Ising model on the flattened diamond lattice, with J₁, J₂, J₃, J₅ and J₆

The infinite flattened diamond lattice has sites (0,0,0), (1,1,1), repeated with periods (0,0,4), (2,0,2) and (0,2,2), with metric R² = 7x² + 7y² + z². Each site has a spin σ = ±1, and H = Σ J σᵢσⱼ, counting each pair once, with couplings labelled by symmetry class.

class | R² | example | pairs per site
1 | 15 | (0,0,0) to (1,1,1) | 2
2 | 16 | (0,0,0) to (0,0,4) | 1
3 | 23 | (0,0,0) to (−1,1,3) | 2
5 | 39 | (0,0,0) to (1,1,5) | 2
6 | 56 | (0,0,0) to (2,2,0) | 2

Bound the ground-state energy per site, E₀, for (J₁, J₂, J₃, J₅, J₆) = (−12, −7, 11, −9, 1), (6, 6, −1, 1, −4), (−3, −1, 1, 1, −1) and (6, 1, 4, −3, 1).

With spatial averages C = ⟨σᵢσⱼ⟩, the energy per site is E = 2J₁C₁ + J₂C₂ + 2J₃C₃ + 2J₅C₅ + 2J₆C₆. An inequality that holds in every state of a small cluster can be averaged over all the cluster's symmetry images. That makes it a linear constraint on these moments in any configuration, periodic or not. Below, a, b, c, … are the values on a cluster's sites, in order, and brackets give the classes of their pairs. Each step adds a constraint that the last optimum violates, and minimizes E again. The steps were picked from a wider search, with the final certificate known.

For (−12, −7, 11, −9, 1), E = −24C₁ − 7C₂ + 22C₃ − 18C₅ + 2C₆. Term by term, E ≥ −73 at the moments (C₁, C₂, C₃, C₅, C₆) = (1, 1, −1, 1, −1).
On the triangle a (0,0,0), b (1,1,1), c (0,0,4) [ab in class 1; ac in 2; bc in 3], ⟨(b+c−a)²⟩ = 3 − 2C₁ − 2C₂ + 2C₃ ≥ 1, as the sum is odd, so L₁ = 1 − C₁ − C₂ + C₃ ≥ 0. It was −2 at the last optimum; now linear programming gives E ≥ −59 at (1, −1, −1, 1, −1).
On the triangle a (0,0,−4), b (0,0,0), c (1,1,1) [bc in 1; ab in 2; ac in 5], (a+b−c)² ≥ 1 gives L₂ = 1 − C₁ + C₂ − C₅ ≥ 0. It was −2; now E ≥ −42 at (0, 0, −1, 1, −1).
On (0,0,0), (2,2,0), (1,1,5) [ac, bc in 5; ab in 6], (a+b−c)² ≥ 1 gives L₃ = 1 − 2C₅ + C₆ ≥ 0. It was −2; now E ≥ −38 at (0, 0, −1, 1, 1).
On the tetrahedron a (0,0,0), b (1,1,5), c (2,0,2), d (1,−1,−1) [da in 1; bc, cd in 3; ab in 5], one of a = b, b ≠ c, c ≠ d, d ≠ a must fail. Their failure rates obey (1 − C₅)/2 + 2(1 + C₃)/2 + (1 + C₁)/2 ≥ 1, or L₄ = 2 + C₁ + 2C₃ − C₅ ≥ 0. It was −1; now E ≥ −177/5 at (1/5, 1/5, −3/5, 1, 1).
The certificate is E + 177/5 = (84/5)L₁ + (49/5)L₂ + 2L₃ + (13/5)L₄ + (8/5)(1 − C₅), in which no term is negative. From above, a search of periodic cells suggests σ = −1 only where z ≡ 0, 1 mod 5 (10-site cell). Per cell 8 of 20, 4 of 10, 16 of 20, 0 of 20 and 0 of 20 pairs are antiparallel, which matches the optimum, so E₀ = −177/5.
Relative to the ordering energy (a uniformly random configuration’s energy minus this one’s), 177/5, the gap went 106%, 67%, 19%, 7.3%, 0, and dropping one constraint reopens it to 95% (L₁), 55% (L₂), 11% (L₃) or 7.3% (L₄). For general couplings the multipliers are (2J₃ − 4J₁ − 2J₂)/5 on L₁, (3J₂ + 2J₃ − 4J₁)/5 on L₂, 2J₆ on L₃, (2J₁ + J₂ + 4J₃)/5 on L₄ and (2J₁ − 4J₂ − 6J₃ − 10J₅ − 20J₆)/5 on (1 − C₅). Varying J₂ alone, the proof holds for −20 ≤ J₂ ≤ −5. Below −20 the structure is beaten by σ = +1 everywhere, with moments (1, 1, 1, 1, 1). Above −5 it is beaten by σ = −1 only where x + y − 3z ≡ 0, 3, 4, 15 mod 16 (8-site cell), with moments (1/4, 0, −3/4, 3/4, 1/2).

For (6, 6, −1, 1, −4), E = 12C₁ + 6C₂ − 2C₃ + 2C₅ − 8C₆. With L₁ to L₄, E ≥ −30 at (−1, −1, 1, −1, 1).
On the sites of L₂, (a+b+c)² ≥ 1 gives L₅ = 1 + C₁ + C₂ + C₅ ≥ 0. It was −2; now E ≥ −26 at (−1, −1, 1, 1, 1).
On the tetrahedron a (2,0,2), b (1,−1,−1), c (0,0,0), d (1,1,1) [bc, cd, da in 1; ab in 3], one of a = b, b ≠ c, c ≠ d, d ≠ a must fail. Their failure rates obey (1 − C₃)/2 + 3(1 + C₁)/2 ≥ 1, or L₆ = 2 + 3C₁ − C₃ ≥ 0. It was −2; now E ≥ −21 at (−3/4, −1, −1/4, 3/4, 1).
On the sites of L₁, (a+b+c)² ≥ 1 gives L₇ = 1 + C₁ + C₂ + C₃ ≥ 0. It was −1; now E ≥ −20 at (−1/2, −1, 1/2, 1/2, 1).
The certificate is E + 20 = 2L₅ + 3L₆ + L₇ + 3(1 + C₂) + 8(1 − C₆). Take σ = −1 only where z ≡ 0, 1, 3, 6 mod 8 (8-site cell). Per cell 12 of 16, 8 of 8, 4 of 16, 4 of 16 and 0 of 16 pairs are antiparallel, which matches the optimum, so E₀ = −20.
Relative to the ordering energy, 20, the gap went 50%, 30%, 5.0%, 0, and dropping one constraint reopens it to 15% (L₅), 30% (L₆) or 5.0% (L₇). As C₁ = −1/2 + (1/4)L₆ + (1/4)L₇ − (1/4)(1 + C₂), any configuration within ε of E₀ has −1/2 − (1/12)ε ≤ C₁ ≤ −1/2 + (1/4)ε.

For (−3, −1, 1, 1, −1), E = −6C₁ − C₂ + 2C₃ + 2C₅ − 2C₆. With L₁ to L₇, E ≥ −11 at (1, −1, −1, −1, 1).
On the tetrahedron a (2,0,2), b (1,1,1), c (0,0,0), d (1,−1,−1) [ab, bc, cd in 1; da in 3], one of a = b, b = c, c = d, d ≠ a must fail. Their failure rates obey 3(1 − C₁)/2 + (1 + C₃)/2 ≥ 1, or L₈ = 2 − 3C₁ + C₃ ≥ 0. It was −2; now E ≥ −9 at (1, 1, 1, −1, 1).
On the sites of L₂, (a−b+c)² ≥ 1 gives L₉ = 1 − C₁ − C₂ + C₅ ≥ 0. It was −2; now E ≥ −23/3 at (1/3, −1/3, −1, −1, 1).
On the tetrahedron a (0,0,0), b (1,1,1), c (2,0,−2), d (1,−1,3) [ab in 1; bc, da in 3; cd in 5], one of a = b, b ≠ c, c ≠ d, d ≠ a must fail. Their failure rates obey (1 − C₁)/2 + 2(1 + C₃)/2 + (1 + C₅)/2 ≥ 1, or L₁₀ = 2 − C₁ + 2C₃ + C₅ ≥ 0. It was −4/3; now E ≥ −37/5 at (3/5, −3/5, −1/5, −1, 1).
The certificate is E + 37/5 = (8/5)L₈ + L₉ + (1/5)L₁₀ + (4/5)(1 + C₅) + 2(1 − C₆). Take σ = −1 only where z ≡ 0, 1, 2, 3, 4 mod 10 (10-site cell). Per cell 4 of 20, 8 of 10, 12 of 20, 20 of 20 and 0 of 20 pairs are antiparallel, which matches the optimum, so E₀ = −37/5.
Relative to the ordering energy, 37/5, the gap went 49%, 22%, 3.6%, 0, and dropping one constraint reopens it to 22% (L₈), 22% (L₉) or 3.6% (L₁₀). For general couplings the multipliers are (2J₂ − 4J₁ − 2J₃)/5 on L₈, −J₂ on L₉, (2J₁ − J₂ + 6J₃)/5 on L₁₀, (6J₂ + 10J₅ − 2J₁ − 6J₃)/5 on (1 + C₅) and −2J₆ on (1 − C₆). Varying J₅ alone, the proof holds for J₅ ≥ 3/5.

For (6, 1, 4, −3, 1), E = 12C₁ + C₂ + 8C₃ − 6C₅ + 2C₆. With L₁ to L₁₀, E ≥ −115/7 at (−6/7, 3/7, −4/7, 0, −1).
On the sites of L₂, (b+c−a)² ≥ 1 gives L₁₁ = 1 + C₁ − C₂ − C₅ ≥ 0. It was −2/7; now E ≥ −15 at (−1, 1, −1, −1, −1).
On (1,1,−3), (0,0,0), (2,2,0) [ab, ac in 3; bc in 6], (a+b+c)² ≥ 1 gives L₁₂ = 1 + 2C₃ + C₆ ≥ 0. It was −2; now E ≥ −27/2 at (−3/4, 0, −1/4, 1/4, −1/2).
On (0,0,0), (2,2,0), (1,1,1) [ac, bc in 1; ab in 6], (a+b+c)² ≥ 1 gives L₁₃ = 1 + 2C₁ + C₆ ≥ 0. It was −1; now E ≥ −13 at (−1/2, 0, −1/2, 1/2, 0).
On a (0,0,0), b (1,1,1), c (2,0,2), d (0,2,2), e (0,0,4), f (1,1,5) [ab, bc, bd, ef in 1; ae, bf in 2; be, cf, df in 3; ac, ad, ce, de in a further class 4, with R² = 32; af in 5; cd in 6], ⟨(b+c+d+e+2f−a)²⟩ = 9 + 6C₁ + 2C₂ + 10C₃ − 4C₅ + 2C₆ ≥ 1, so L₁₄ = 4 + 3C₁ + C₂ + 5C₃ − 2C₅ + C₆ ≥ 0. It was −1; now E ≥ −61/5 at (−3/5, −1/5, −1/5, 3/5, 1/5).
On a (2,0,−2), b (1,−1,−1), c (0,0,0), d (1,1,1), e (2,0,2), f (1,−1,3), g (0,0,4), add these lines, whose means follow the arrows:
  2(bc + cd + de + ef) → 8C₁
  2bf → 2C₂
  3(ad + dg) + 2(be + cf) → 10C₃
  −3(af + bg) → −6C₅
  2ce − (bd + df) → 0, in class 4
Over 2⁷ states the least sum is −10, so L₁₅ = 5 + 4C₁ + C₂ + 5C₃ − 3C₅ ≥ 0. It was −2/5; now E ≥ −35/3 at (−2/3, −1/3, 0, 2/3, 1/3).
The certificate is E + 35/3 = (1/6)L₃ + (4/3)L₇ + (5/3)L₁₁ + (11/6)L₁₃ + (4/3)L₁₅. Take σ = −1 only where 5x + z ≡ 0, 2, 4 mod 12 (12-site cell). Per cell 20 of 24, 8 of 12, 12 of 24, 4 of 24 and 8 of 24 pairs are antiparallel, which matches the optimum, so E₀ = −35/3.
Relative to the ordering energy, 35/3, the gap went 41%, 29%, 16%, 11%, 4.6%, 0, and dropping one constraint reopens it to 1.1% (L₃), 8.3% (L₁₁), 9.0% (L₁₃) or 4.6% (L₁₅). Dropping just L₇ costs nothing. The simpler choice of σ = −1 only where x ≡ 0 mod 2 (2-site cell) has moments (−1, 1, −1, −1, 1), so the certificate's nonzero term is L₃ = 4, and it lies (1/6)·4 = 2/3 above the lower bound.

The searches whose results were kept took 0.6 s.